Moment hierarchy for the spin-1/2 anisotropic XY model on a six-coordinated trigonal net, J = (1, 1), η = 0.25

Spins 1/2 with Pauli matrices X, Y, Z sit on an infinite six-coordinated trigonal net. Its 3D cell has six sites (A1 to A6), and A2(−1,0,0) is A2 shifted by (−1,0,0) cells. Each cell's 18 bonds form two symmetry classes:
class 1, J₁ = 1: A1–A2, A1–A2(−1,0,0), A1–A4, A1–A4(0,1,0), A2–A3, A2–A3(0,0,1), A3–A5, A3–A5(0,1,0), A4–A6, A4–A6(0,0,1), A5–A6, A5–A6(1,0,0) (making a connected net)
class 2, J₂ = 1: A1–A3(−1,0,1), A1–A6(0,1,0), A2–A4, A2–A5(0,1,0), A3–A6, A4–A5(−1,0,1) (making chains)
H = Σ J (XᵢXⱼ + η YᵢYⱼ) counts each bond once, with η = 0.25. Bound the ground-state energy per site, e.

Bounds and proved ranges are rounded outwards (lower ends down, upper ends up), and a tiny safety margin can shift even round values. Gaps and percentages come from the printed numbers.

Let x₁, x₂ be the means of ⟨XX⟩ over each class and y₁, y₂ those of ⟨YY⟩ over each class. Then e = 2x₁ + x₂ + 0.5 y₁ + 0.25 y₂. Squares give a first bound. Products are symmetrized, so that anticommuting strings cancel, and a string outside H is bounded by ±1.
Call A1 site 0 and A2, A4, A2(−1,0,0), A4(0,1,0), A6(0,1,0), A3(−1,0,1) sites 1 to 6, with T₁ = X₀X₁+X₀X₂+X₀X₃+X₀X₄, T₂ = X₀X₅+X₀X₆, T₃ = Y₀Y₁+Y₀Y₂+Y₀Y₃+Y₀Y₄ and T₄ = Y₀Y₅+Y₀Y₆. For V = 5.47 + T₁ + 0.99 T₂ + 0.27 T₃ + 0.26 T₄,
  0 ≤ V² = 29.9209 + 10.94 T₁ + 10.8306 T₂ + 2.9538 T₃ + 2.8444 T₄ + T₁² + 1.98 T₁T₂ + 0.54 T₁T₃ + 0.52 T₁T₄ + 0.9801 T₂² + 0.5346 T₂T₃ + 0.5148 T₂T₄ + 0.0729 T₃² + 0.1404 T₃T₄ + 0.0676 T₄².
On average T₁ = 4x₁, T₂ = 2x₂, T₃ = 4y₁, T₄ = 2y₂, T₁² ≤ 14 + 2x₂, T₁T₂ ≤ 6 + 2x₁, T₁T₃ ≤ 4, T₁T₄ = 0, T₂² ≤ 4, T₂T₃ = 0, T₂T₄ ≤ 2, T₃² ≤ 14 + 2y₂, T₃T₄ ≤ 6 + 2y₁ and T₄² ≤ 4, so 47.72 x₁ + 23.6612 x₂ + 12.096 y₁ + 5.8346 y₂ ≥ −65.0443.
Multiplying by 0.04191 gives e ≥ −2.72601 + R, with the remainder R = 0.00006 x₁ + 0.00836 x₂ − 0.00695 y₁ + 0.00548 y₂ (rounded away from zero). Since x₁ ≥ −1, x₂ ≥ −1, y₁ ≤ 1 and y₂ ≥ −1, R ≥ −0.02085. So e ≥ −2.7469.

Any state bounds e from above. These repeat a unit along the given cell vectors, perhaps with commuting or disjoint gates on top, so that interval arithmetic can evaluate them on the infinite lattice.
optimized unit | repeated by | e ≤
six unentangled spins | (1,0,0) (0,1,0) (0,0,1) | −1.05 + 10⁻⁶
six spins with 18 commuting gates exp(−iθSᶻSᶻ), one a bond, in local axes | (1,0,0) (0,1,0) (0,0,1) | −1.0737
one 12-site cluster | (1,0,0) (0,1,1) (0,1,−1) | −1.0656
one 12-site cluster joined by four 3-site gates | (1,0,0) (0,1,1) (0,1,−1) | −1.0852

The matrix ⟨P†Q⟩ over any list of operators is positive semidefinite in every state. A ground state averaged over symmetries keeps its energy, so entries can be equated under translations and 12 point operations, and many vanish or coincide by spin symmetries and time reversal. Optimizing over the remaining entries, or moments, is a semidefinite program, whose dual certificate is verified in interval arithmetic. The list is centred on A1, with 1 included, and reach is the sum of an operator's sites' distances from the centre, in bonds. For example, with A1, A2, A6(0,1,0), A4 as sites 0 to 3, the matrix's real part includes
P \ Q | X₀ | X₁ | X₂ | iZ₀Y₂ | iZ₀Y₃
X₀ | 1 | x₁ | x₂ | y₂ | y₁
X₁ | x₁ | 1 | ⟨X₁X₂⟩ | 0 | 0
X₂ | x₂ | ⟨X₁X₂⟩ | 1 | −⟨Z₀Z₂⟩ | 0
iZ₀Y₂ | y₂ | 0 | −⟨Z₀Z₂⟩ | 1 | ⟨Y₂Y₃⟩
iZ₀Y₃ | y₁ | 0 | 0 | ⟨Y₂Y₃⟩ | 1

rung | operators added (how many) | moments | e ≥ | relative gap to −1.0852 | uncertified x₁, x₂, y₁, y₂ | seconds
1 | X, Y, Z to reach 1 (21); H's own bond strings to reach 1 (12) | 27 | −1.5994 | 47% | −0.48, −0.48, −0.22, −0.22 | <0.1
2 | X, Y, Z to reach 3 (225); H's own bond strings to reach 3 (66) | 897 | −1.2501 | 15% | −0.33, −0.33, −0.33, −0.33 | 0.4
3 | other Pauli strings on bonds to reach 2 (63) | 1160 | −1.2214 | 13% | −0.33, −0.34, −0.29, −0.30 | 0.7
4 | X, Y, Z to reach 4 (465); H's own bond strings to reach 4 (98); other Pauli strings on bonds to reach 3 (231) | 3799 | −1.2149 | 12% | −0.32, −0.35, −0.28, −0.30 | 12

Starting from rung 3's −1.2214, each group of operators is either dropped or extended by one shell, and the extensions' gains were used to choose rung 4:
operators | e ≥ if dropped | next reach (how many) | moments | e ≥ if extended
X, Y, Z | −1.2501 | 4 (465) | 1688 | −1.2162
H's own bond strings | −1.5001 | 4 (98) | 1556 | −1.2214
other Pauli strings on bonds | −1.2501 | 3 (231) | 2799 | −1.2165
Dropping H's own bond strings costs most, 0.2787 or 205% of that rung's gap. Of the extensions that were run, that of X, Y, Z gains most, 0.0052 or 3.8% of that rung's gap.

Rung 4 raises the −2.7469 worked out above to −1.2149, with a separate certificate that isn't printed. So −1.2149 ≤ e ≤ −1.0852, which is 0.0352 to 0.1649 below the unentangled state's −1.05. Diagonalizing 12 sites with periods (1,1,0) (1,0,−1) (0,1,−1) gives an uncertified −1.1331. Minimizing and maximizing a mean under rung 3 and e ≤ −1.0852 bounds it too.
symmetry-averaged mean | rung 4, uncertified | best trial state | proved range
x₁ | −0.325 | −0.322 | −0.920 to −0.019
x₂ | −0.348 | −0.322 | −0.955 to 0.843
y₁ | −0.284 | −0.160 | not run
y₂ | −0.303 | −0.163 | −0.726 to 0.531
XX on A1–A5(0,1,0) (2 steps) | 0.209 | not run | −0.882 to 0.964
XX on A1–A5(−1,1,0) (2 steps) | 0.177 | not run | −0.900 to 0.960
XX on A1–A5(−1,0,0) (3 steps) | −0.041 | not run | −0.971 to 0.971
XX on A1–A1(0,0,1) (3 steps) | −0.018 | not run | not run
XX on A1–A5(0,1,−1) (4 steps) | −0.004 | not run | not run

At other values of η, rung 3 and a state with commuting gates, its repeating unit and angles chosen afresh for each row, give these bounds, beside the rung's uncertified means:
η | e ≥ | e ≤ | relative gap | x₁ | x₂ | y₁ | y₂ | XX on A1–A5(0,1,0)
−0.35 | −1.5274 | −1.3493 | 13% | −0.28 | −0.29 | 0.63 | 0.64 | 0.15
−0.15 | −1.1977 | −1.0496 | 14% | −0.33 | −0.33 | 0.48 | 0.48 | 0.18
0.05 | −1.0440 | −1.0087 | 3.5% | −0.33 | −0.34 | −0.29 | −0.30 | 0.18
0.45 | −1.4021 | −1.1842 | 18% | −0.33 | −0.34 | −0.30 | −0.31 | 0.17
0.65 | −1.5865 | −1.3172 | 20% | −0.32 | −0.33 | −0.31 | −0.32 | 0.17
1.05 | −1.9655 | −1.6201 | 21% | −0.31 | −0.33 | −0.32 | −0.33 | 0.16